Lehmann's bounds on three ¹Σ⁺ levels of LiHe₂H⁶⁺ (line with spacings R, 2R/3 and R, R = 1.25 bohr)

Two electrons move in the continuum around fixed nuclei: He(1), He(2), Li and H lie on a line in that order, with spacings R, 2R/3 and R, where R = 1.25. In atomic units Ĥ = h₁ + h₂ + 1/r₁₂, with h = −∇²/2 − 2/r_He(1) − 2/r_He(2) − 3/r_Li − 1/r_H. Energies omit the nuclear repulsion, 6/0.8333 + 3/1.25 + 4/1.25 + 2/2.0833 + 6/2.0833 + 2/3.3333 ≈ 17.240. The point group is C∞v, of whose rotations about the z axis only multiples of 45° are used to sort the states. In the sector ¹Σ⁺ (totally symmetric), the levels are E₀ ≤ E₁ ≤ …, with each multiplet counted once. Enclose the lowest few together.

Energy bounds are rounded outwards (lower ones and ρ down, upper ones up), and certified gaps are rounded up. Heights above E₀ and their percentages come from the printed bounds.

The states of h below −2.25 are counted by the eigenvalues above 1 of its Birman–Schwinger kernel. Expanding that in 1540 Sturmians, with a bound on the rest, shows that eigenvalue number 16 is at most 0.958, so there are only 15: 7×σ + 3×π + δ. Gaussian orbitals |i⟩ approximate those, and 4×σ + 2×π more allow for correlation. Bounds on their residuals prove h ≥ Σ eᵢ|i⟩⟨i| − 2.25(1 − P), where P projects on all 23. These are the main ones used below, with their radius about the centre of charge, their mean inverse distance from each kind of centre (which shows where they sit) and their e:

orbital | √⟨r²⟩ | ⟨1/r_He(1)⟩ | ⟨1/r_He(2)⟩ | ⟨1/r_Li⟩ | ⟨1/r_H⟩ | e
1σ | 0.698 | 0.54 | 1.58 | 2.78 | 0.71 | −8.899
2σ | 1.00 | 1.05 | 1.79 | 1.33 | 0.54 | −6.296
3σ | 1.52 | 1.78 | 1.11 | 0.78 | 0.50 | −4.848
4σ | 1.8 | 0.53 | 0.67 | 1.08 | 1.13 | −3.869
5σ | 1.8 | 0.49 | 0.84 | 0.69 | 0.74 | −3.218
6σ | 2.5 | 0.68 | 0.51 | 0.46 | 0.45 | −2.389

Without repulsion a configuration has its bare energy, the sum of its e. A state with an electron outside P is only known to lie above −8.899 − 2.25 = −11.149, a ceiling on every bound from these orbitals. Bazley's projection restores part of the repulsion: by Cauchy–Schwarz, 1/r₁₂ is at least the operator that is (Q r₁₂ Q)⁻¹ on a set Q of configurations and 0 elsewhere, so that replacement lowers every level.

Alone in Q, a configuration is lifted by 1/⟨r₁₂⟩, which is less than its true ⟨1/r₁₂⟩, while the others stay at their bare energies. The lowest few are:

sector | configuration | bare | ⟨r₁₂⟩ | bare + 1/⟨r₁₂⟩ | ⟨1/r₁₂⟩
¹Σ⁺ | (1σ)² | −8.899 − 8.899 = −17.798 | 0.7512 | −16.47 | 1.79
¹Σ⁺ | 1σ 2σ | −8.899 − 6.296 = −15.195 | 1.060 | −14.25 | 1.39
¹Σ⁺ | 1σ 3σ | −8.899 − 4.848 = −13.747 | 1.692 | −13.16 | 0.856
¹Σ⁺ | 1σ 4σ | −8.899 − 3.869 = −12.768 | 1.562 | −12.13 | 0.923
¹Σ⁺ | (2σ)² | −6.296 − 6.296 = −12.592 | 1.194 | −11.75 | 1.18
¹Σ⁺ | 1σ 5σ | −8.899 − 3.218 = −12.117 | 1.739 | −11.54 | 0.714
¹Σ⁺ | 1σ 6σ | −8.899 − 2.389 = −11.288 | 2.618 | −10.91 | 0.468

That projection supplies a ρ ≤ Eₙ. Take the lowest n Ritz functions ψ of K correlated Gaussians, with upper bounds λ and residuals r = (Ĥ − λ)ψ. If their matrix of (Ĥ − x)(Ĥ − ρ) has k negative eigenvalues, then at least k levels lie between x and ρ, so Eₙ₋ₖ > x. That is Lehmann's bound. Even with half its kinetic energy, h is certified to stay above −14.8. So with T the electrons' kinetic energy and any s > 0, Ĥ + c ≥ (T + s)/2 for c = 29.6 + s/2. Dividing the product by Ĥ + c gives a weighted bound, in which (ρ + c)μ takes the place of ‖r‖² when x is near λ, for a certified μ ≥ 2⟨r|(T + s)⁻¹|r⟩. For comparison, "one by one" estimates the gap from applying that to single functions from the top down, each taking as its ρ the better of the result for the level above and Bazley's bound on it.

¹Σ⁺ has 11·12/2 (σ⊗σ) + 5·6/2 (π⊗π) + 1·2/2 (δ⊗δ) = 82 configurations. With Q made from the lowest orbitals:

orbitals | size of Q | E₀ ≥ | E₁ ≥ | E₂ ≥ | E₃ ≥
1 | 1 | −16.467 | −15.195 | −13.747 | −12.768
2 | 3 | −16.431 | −14.207 | −13.747 | −12.768
3 | 6 | −16.418 | −14.168 | −13.020 | −12.768
5 | 7 | −16.408 | −14.168 | −13.019 | −12.768
7 | 16 | −16.368 | −14.140 | −13.012 | −12.060
15 | 35 | −16.358 | −14.131 | −12.977 | −12.057
19 | 56 | −16.296 | −14.095 | −12.957 | −11.977
23 | 82 | −16.261 | −14.078 | −12.899 | −11.965

Take n = 3, ρ = −11.965, s = 5 and c = 32.1. In brackets is each Ritz value's gap to its weighted lower bound, with both rounded outwards:

K | λ₀ | λ₁ | λ₂ | seconds
12 | −16.013 (2.862) | −13.866 (3.243) | −12.608 (3.424) | 0.2
24 | −16.108 (0.374) | −13.962 (1.240) | −12.762 (1.999) | 0.4
48 | −16.135 (0.076) | −13.994 (0.216) | −12.812 (0.681) | 1.2
96 | −16.141 (0.012) | −14.003 (0.037) | −12.824 (0.125) | 3.7
192 | −16.1420 (0.0016) | −14.0049 (0.0046) | −12.826 (0.016) | 13
384 | −16.14217 (0.00015) | −14.00510 (0.00045) | −12.8269 (0.0016) | 58

At K = 384, the certified gaps compare with the estimates from the matrix's diagonal alone:

level | ‖r‖²/(ρ − λ) | unweighted gap | μ(ρ + c)/(ρ − λ) | weighted gap | one by one
E₀ | 0.665/4.17717 ≈ 0.16 | 0.16 | 2.89×10⁻⁵·20.135/4.17717 ≈ 0.00014 | 0.00015 | 0.00024
E₁ | 0.707/2.04010 ≈ 0.35 | 0.36 | 4.47×10⁻⁵·20.135/2.04010 ≈ 0.00044 | 0.00045 | 0.00073
E₂ | 0.759/0.8619 ≈ 0.88 | 0.88 | 6.72×10⁻⁵·20.135/0.8619 ≈ 0.0016 | 0.0016 | 0.0016

level | leading configurations (uncertified) | best enclosure | height above E₀
E₀ | (1σ)² 97% | [−16.14232, −16.14217] | —
E₁ | 1σ 2σ 85%, 1σ 3σ 11% | [−14.00555, −14.00510] | [2.13662, 2.13722] (±0.014%)
E₂ | 1σ 3σ 87%, 1σ 2σ 10% | [−12.8285, −12.8269] | [3.31367, 3.31542] (±0.026%)